Anticommutation bounds for the Kitaev–Heisenberg model on a cube

With Pauli matrices X, Y, Z on 8 sites, H is the sum of
−2XᵢXⱼ − YᵢYⱼ − ZᵢZⱼ on i–j = 1–6, 2–7, 3–4, 5–8
−XᵢXⱼ − 2YᵢYⱼ − ZᵢZⱼ on i–j = 1–2, 3–8, 4–5, 6–7
−XᵢXⱼ − YᵢYⱼ − 2ZᵢZⱼ on i–j = 1–4, 2–3, 5–6, 7–8
Bound its lowest eigenvalue E₀.

Bounds, including those on the stars' eigenvalues, are rounded outwards (lower ones down, upper ones up). Percentages come from the printed bounds.

The 36 terms alone give E₀ ≥ −12×2 − 24×1 = −48. If strings P anticommute in pairs, (Σ cP)² = Σ c². Split H into such groups, and add up their minima:
  −2X₁X₆ − 2Y₁Y₂ − 2Z₁Z₄ ≥ −√12
  −Y₁Y₆ − Z₆Z₇ − X₅X₆ ≥ −√3
  −Z₁Z₆ − X₆X₇ − Y₅Y₆ ≥ −√3
  −2X₂X₇ − 2Y₆Y₇ − 2Z₇Z₈ ≥ −√12
  −Y₂Y₇ − Z₁Z₂ − X₂X₃ ≥ −√3
  −Z₂Z₇ − X₁X₂ − Y₂Y₃ ≥ −√3
  −2X₃X₄ − 2Y₃Y₈ − 2Z₂Z₃ ≥ −√12
  −Y₃Y₄ − Z₄Z₅ − X₁X₄ ≥ −√3
  −Z₃Z₄ − X₄X₅ − Y₁Y₄ ≥ −√3
  −2X₅X₈ − 2Y₄Y₅ − 2Z₅Z₆ ≥ −√12
  −Y₅Y₈ − Z₃Z₈ − X₇X₈ ≥ −√3
  −Z₅Z₈ − X₃X₈ − Y₇Y₈ ≥ −√3
So E₀ ≥ −4×√12 − 8×√3 ≥ −27.713.

Or split H into stars, each with half of each of one site's bonds. Their lowest eigenvalues are at least −2.225 for {1…8}, so E₀ ≥ −17.8.

From above, take a stabilizer state with Y₁Y₆ = Y₂Y₇ = Y₃Y₄ = Y₅Y₈ = Y₁Y₂ = Y₃Y₈ = Y₁Y₄ = +1. Then Y₄Y₅ = Y₃Y₄·Y₅Y₈·Y₃Y₈ = +1, Y₆Y₇ = Y₁Y₆·Y₂Y₇·Y₁Y₂ = +1, Y₂Y₃ = Y₃Y₄·Y₁Y₂·Y₁Y₄ = +1, Y₅Y₆ = Y₁Y₆·Y₃Y₄·Y₅Y₈·Y₃Y₈·Y₁Y₄ = +1 and Y₇Y₈ = Y₂Y₇·Y₃Y₄·Y₁Y₂·Y₃Y₈·Y₁Y₄ = +1. The other 24 terms average 0, as each anticommutes with one of these (X₁X₆ with Y₁Y₂, Z₁Z₆ with Y₁Y₂, X₂X₇ with Y₁Y₂, Z₂Z₇ with Y₁Y₂, X₃X₄ with Y₃Y₈, Z₃Z₄ with Y₃Y₈, X₅X₈ with Y₃Y₈, Z₅Z₈ with Y₃Y₈, …). So E₀ ≤ −4×2 − 8×1 = −16.

Diagonalization certifies −16.81242 ≤ E₀ ≤ −16.81241. Relative to that upper bound, the groups are 65% off, the stars 5.9% and the stabilizer state 4.8%. A moment bound minimizes ⟨H⟩ requiring only ⟨O†O⟩ ≥ 0, for O in the span of 1 and:
  the 24 single Paulis (18 moments after symmetry): no gain over −48
  the 36 terms, knowing only which anticommute (Lovász): E₀ ≥ −27.713, 65% off
  the terms, with their true products (81 moments): E₀ ≥ −18.044, 7.3% off
  + all strings on a site or bond (144 moments): E₀ ≥ −17.347, 3.2% off
  + products of touching terms (498 moments, 3 s): E₀ ≥ −16.81242, <0.001% off
  + products of any two terms (1002 moments, 64 s): E₀ ≥ −16.81242, <0.001% off

Uncertified means of each type of term:
term | Lovász | last relaxation | a ground state
XX on 1–6, 2–7, 3–4, … | 0.577 | 0.613 | 0.613
YY on 1–6, 2–7, 3–4, … | 0.577 | 0.613 | 0.613
ZZ on 1–6, 2–7, 3–4, … | 0.577 | −0.269 | −0.269
XX on 1–2, 3–8, 4–5, … | 0.577 | 0.613 | 0.613
YY on 1–2, 3–8, 4–5, … | 0.577 | 0.613 | 0.613
ZZ on 1–2, 3–8, 4–5, … | 0.577 | −0.269 | −0.269
XX on 1–4, 2–3, 5–6, … | 0.577 | 0.408 | 0.408
YY on 1–4, 2–3, 5–6, … | 0.577 | 0.408 | 0.408
ZZ on 1–4, 2–3, 5–6, … | 0.577 | 0.123 | 0.123